Borromean windows of AABC and its parts, in barrier-ringed wells

Particles move in the three-dimensional continuum at zero total momentum, with H = Σkᵢpᵢ² + gΣxᵢⱼ v(rᵢⱼ), p = −i∇ and v(r) = −exp(−r²) + 0.05 exp(−(r/4)²). Here k = ħ²/2m is 1 for A, 1/4 for B and 1 for C, and x is 0.8 for AA, 1 for AB, 1.1 for AC and 0 for BC. Like particles are bosons. For AAB, AAC, ABC and AABC, numbered as written, bound the critical g above which H has negative spectrum. Which can be bound while none of their parts is?

Bounds are rounded outwards (lower ones down, upper ones up), which can only narrow a proved window. The table's ratios come from the printed bounds, and are also rounded outwards.

Counting nodes at zero energy shows that p² + gv first binds at g₀ ∈ [3.8762, 3.8763]. So a pair binds at g₀(kᵢ + kⱼ)/x, which is in [9.690, 9.691] for AA, [4.845, 4.846] for AB and [7.047, 7.048] for AC.
If the kinetic energy T is at least Σaᵢⱼpᵢⱼ², with each pᵢⱼ conjugate to rᵢⱼ, then H ≥ 0 for g ≤ g₀ min(a/x). The naive shares (kᵢ + kⱼ)/(number of bodies − 1) drop each pair's overall motion, and Hall and Post's (kᵢ + kⱼ)(mᵢ + mⱼ)/Σm do not. Better still, take a simplex with squared edges Dᵢⱼ, put (Dⱼₗ − Dᵢₗ)/2Dᵢⱼ of each spectator's pₗ into pᵢⱼ, match T whenever pᵢ = −pⱼ and the rest vanish, and tune D until a is nearly proportional to x. Shares and their equations are exact rationals, used unrounded, and decimals of a/x are rounded down. In the other direction, a trial state has negative energy above g = ⟨T⟩/⟨−Σxv⟩.

AAB. For AA and AB, the naive a/x = (5/4, 5/8) gives 2.422, and Hall and Post's (5/6, 25/24) gives 3.230. Edges D₁₂ = 31 and D₁₃ = 20 give p₁₂ = (p₁ − p₂)/2 and p₁₃ = (p₁ − p₃)/2 − (11/40)p₂. Matching needs
a₁₂ + 1.2013 a₁₃ ≈ 2
(1/4) a₁₂ + 1.0506 a₁₃ ≈ 1.25
so T ≈ 0.7993 p₁₂² + 0.9996 (p₁₃² + p₂₃²). Now a/x ≥ (0.9990, 0.9995), and nothing binds up to 3.872.

AAC. For AA and AC, the naive a/x = (5/4, 10/11) gives 3.523, and Hall and Post's (5/3, 40/33) gives 4.698. Edges D₁₂ = 17 and D₁₃ = 15 give p₁₂ = (p₁ − p₂)/2 and p₁₃ = (p₁ − p₃)/2 − (1/15)p₂. Matching needs
a₁₂ + (289/450) a₁₃ = 2
(1/4) a₁₂ + (1069/900) a₁₃ = 2
so T = (1964/1849) p₁₂² + (2700/1849) (p₁₃² + p₂₃²). Now a/x ≥ (1.327, 1.327), and nothing binds up to 5.143.

ABC. For AB and AC, the naive a/x = (5/8, 10/11) gives 2.422, and Hall and Post's (25/24, 20/33) gives only 2.349. Edges D₁₂ = 21, D₁₃ = 179 and D₂₃ = 170 give p₁₂ = (p₁ − p₂)/2 − (3/14)p₃, p₁₃ = (p₁ − p₃)/2 + (149/358)p₂ and p₂₃ = (p₂ − p₃)/2 + (79/170)p₁. Matching needs
a₁₂ + 0.0070 a₁₃ + 0.0012 a₂₃ ≈ 1.25
(25/49) a₁₂ + a₁₃ + 0.9307 a₂₃ ≈ 2
(4/49) a₁₂ + 0.8394 a₁₃ + a₂₃ ≈ 1.25
so T ≈ 1.240 p₁₂² + 1.362 p₁₃² + 0.005207 p₂₃². Now a/x ≥ (1.240, 1.238), and nothing binds up to 4.798.

AABC. For AA, AB and AC, the naive a/x = (5/6, 5/12, 20/33) gives 1.615, and Hall and Post's (5/7, 25/28, 0.5194) gives 2.013. Edges D₁₂ = 73, D₁₃ = 49, D₁₄ = 105 and D₃₄ = 92 give p₁₂ = (p₁ − p₂)/2, p₁₃ = (p₁ − p₃)/2 − (12/49)p₂ − (13/98)p₄, p₁₄ = (p₁ − p₄)/2 + (16/105)p₂ + (43/210)p₃ and p₃₄ = (p₃ − p₄)/2 + (7/23)(p₁ + p₂). Matching needs
a₁₂ + 1.1097 a₁₃ + 0.2417 a₁₄ ≈ 2
(1/4) a₁₂ + 1.0651 a₁₃ + 0.0899 a₁₄ + 0.0383 a₃₄ ≈ 1.25
(1/4) a₁₂ + 0.4128 a₁₃ + 1.4256 a₁₄ + 0.6470 a₃₄ ≈ 2
0.2699 a₁₃ + 0.9934 a₁₄ + a₃₄ ≈ 1.25
so T ≈ 0.7421 p₁₂² + 0.9144 (p₁₃² + p₂₃²) + 1.006 (p₁₄² + p₂₄²) + 0.003477 p₃₄². Now a/x ≥ (0.9275, 0.9143, 0.9149), and nothing binds up to 3.544.

Sums of correlated Gaussians (their number and time in brackets) give upper bounds. A cluster also has negative spectrum once any part of it does, which gives the better upper bound 4.846 for ABC (from AB). The last column is the critical g relative to the g at which one of the cluster's pairs first binds, so it is at most 1.
cluster | critical g ≥ | ≤, small basis | ≤, large basis | ratio
AAB | 3.872 | 4.248 (8, 0.1 s) | 4.245 (32, 1 s) | [0.799, 0.877]
AAC | 5.143 | 5.654 (8, 0.1 s) | 5.651 (32, 1 s) | [0.729, 0.802]
ABC | 4.798 | 4.879 (8, 0.07 s) | 4.848 (32, 0.4 s) | [0.990, 1.000]
AABC | 3.544 | 4.046 (10, 0.2 s) | 4.039 (48, 3.6 s) | [0.731, 0.834]
AAB is bound with no bound part for 4.245 < g ≤ 4.845. AAC is bound with no bound part for 5.651 < g ≤ 7.047. For ABC no window below the pair's 4.845 is proved. AABC has negative spectrum before any pair does, but AAB is only excluded up to 3.872, so which of them binds first is undecided.